Certifying the spin gap of a C₁₀H₁₀ hydrocarbon with one triangle in the Pariser–Parr–Pople model

The molecule is C₁₀H₁₀, with the SMILES C=CC(=C)C=C1C(=C)C1=C. Its 10 carbons, numbered in that order, have one π orbital each, and the 10 bonds are 1–2–3–4, 5–6–7–8, 9–10, 3–5, 6–9 and 7–9. The Hamiltonian is H = −Σ tᵢⱼhᵢⱼ + U Σ nᵢ↑nᵢ↓ + Σ Vᵢⱼ(nᵢ − 1)(nⱼ − 1), where hᵢⱼ = Σσ (c†ᵢσ cⱼσ + h.c.) hops along a bond. The hopping tᵢⱼ is 2.2 eV on 2–3, 3–5, 6–7, 6–9 and 7–9, and 2.6 eV on the other bonds, with U = 11.26 eV. The geometry is idealized as flat, with bonds of 1.4 Å, regular rings, radial bonds from the rings and 120° angles in the chains; 1–2–3–5, 2–3–5–6 and 3–5–6–9 are trans. The last sum has each pair of atoms once. At r Å apart, Vᵢⱼ is Ohno's form U/√(1 + (Ur/14.4)²) rounded to 0.01 eV, which at the shortest distances gives 7.59 eV at 1.40 Å, 5.25 eV at 2.425 Å and 4.81 eV at 2.705 Å.

For 10 π electrons in this finite lattice model, E(S) is the lowest energy with total spin S. Which spin lies lowest, and by how much?

Bounds are rounded outwards (lower ones down, upper ones up). Gaps and percentages come from the rounded numbers.

The Hückel levels are −5.715, −4.321, −2.218, −1.723, −1.183, 0.973, 1.972, 3.521, 3.923 and 4.770 eV, so 10 free electrons close a shell below a gap of 2.156 eV. Atom by atom, the frontier orbitals are (0.27, 0.12, −0.26, −0.56, 0.40, 0.40, −0.13, −0.29, −0.13, −0.29) at −1.183 eV and (0.17, −0.06, −0.17, 0.46, −0.40, 0.29, 0.17, −0.46, 0.17, −0.46) at 0.973 eV. The odd ring on atoms 6, 7 and 9 puts the graph outside Lieb's theorem. The table has the first four of the six possible spins.

S | multiplets | free electrons | E(S) ≤ (Lanczos vector)
0 | 19,404 | −30.32 | −21.806
1 | 29,700 | −28.16 | −19.786
2 | 12,375 | −24.47 | −16.670
3 | 1,925 | −18.73 | −12.901

The trial states suggest Δ = E(1) − E(0) ≈ 2.020 eV, but a positive lower bound on Δ needs a lower bound on E(1) above −21.806 eV. We minimize ⟨H⟩ over moments for which ⟨A†B⟩ is a positive semidefinite matrix, and verify the dual solution in interval arithmetic. The sector enters as ⟨A†Z⟩ = 0 for Z = Σnᵢ − 10 and the total Sᶻ − S and S⁺, which annihilate a multiplet's top state. Rung 0 draws A and B from 1, cᵢσ, nᵢ, nᵢ↑nᵢ↓, cᵢ↑cᵢ↓ and the spins Sᵢ, and each later rung adds a family, all together with adjoints, spin-rotated images and i ↔ j.

rung | added | moments | seconds | E(0) ≥ | E(1) ≥ | Δ ≥ | Δ ≤
0 | – | 335 and 615 | 0.6 | −30.292 | −27.978 | −6.172 | 10.506
1 | nᵢ↓cᵢ↑ on the 10 atoms | 470 and 885 | 0.9 | −25.035 | −23.637 | −1.831 | 5.249
2 | c†ᵢσ cⱼσ′ and cᵢσ cⱼσ′ on the 10 bonds | 1009 and 2331 | 11 | −22.454 | −20.850 | 0.956 | 2.668
3 | Sᶻᵢcⱼ↑ + S⁻ᵢcⱼ↓ on the 10 bonds | 1450 and 3219 | 21 | −22.286 | −20.577 | 1.229 | 2.500

Rung 2 is the first to prove Δ > 0, and the last bracket is 63% as wide as the expected gap. For the other spins, rung 1 without the condition on S⁺ gives E(S) ≥ −20.559 eV for all S ≥ 2. So the ground state is a singlet, and these bounds put every other spin at least 1.229 eV higher. The differences of each rung's two lower bounds, 1.398, 1.604 and 1.709 eV from rung 1 on, are only estimates. At rung 1, a rotation-invariant mixture with only ⟨S²⟩ ≥ 2 has 470 moments and gives E(1) ≥ −25.035 eV, a loss of 1.398 eV. Keeping Sᶻ = 1 but dropping the condition on S⁺ gives −23.637 eV, with no loss at these digits.

Some uncertified moments at rung 3, beside the trial states', are:

moment | S = 0, optimum | S = 0, trial | S = 1, optimum | S = 1, trial
⟨Sᶻ₁⟩ | 0.000 | 0.000 | 0.093 | 0.044
⟨Sᶻ₂⟩ | 0.000 | 0.000 | 0.018 | 0.001
⟨Sᶻ₃⟩ | 0.000 | 0.000 | 0.031 | 0.021
⟨Sᶻ₄⟩ | 0.000 | 0.000 | 0.291 | 0.311
⟨Sᶻ₅⟩ | 0.000 | 0.000 | 0.131 | 0.181
⟨Sᶻ₆⟩ | 0.000 | 0.000 | 0.119 | 0.193
⟨Sᶻ₇⟩ | 0.000 | 0.000 | 0.005 | −0.023
⟨Sᶻ₈⟩ | 0.000 | 0.000 | 0.154 | 0.151
⟨h₁₂⟩ | 1.769 | 1.793 | 1.584 | 1.714
⟨h₂₃⟩ | 0.659 | 0.603 | 0.830 | 0.691
⟨h₃₄⟩ | 1.595 | 1.674 | 1.117 | 1.092
⟨h₃₅⟩ | 0.789 | 0.663 | 1.088 | 1.175
⟨h₅₆⟩ | 1.545 | 1.608 | 1.089 | 0.794
⟨h₆₇⟩ | 0.682 | 0.598 | 0.843 | 0.879
⟨h₆₉⟩ | 0.674 | 0.592 | 0.839 | 0.864
⟨h₇₈⟩ | 1.645 | 1.702 | 1.437 | 1.518
electrons per orbital at −1.723 | 1.912 | 1.910 | 1.804 | 1.893
electrons per orbital at −1.183 | 1.875 | 1.885 | 1.149 | 1.113
electrons per orbital at 0.973 | 0.135 | 0.134 | 0.878 | 0.867
electrons per orbital at 1.972 | 0.075 | 0.081 | 0.191 | 0.148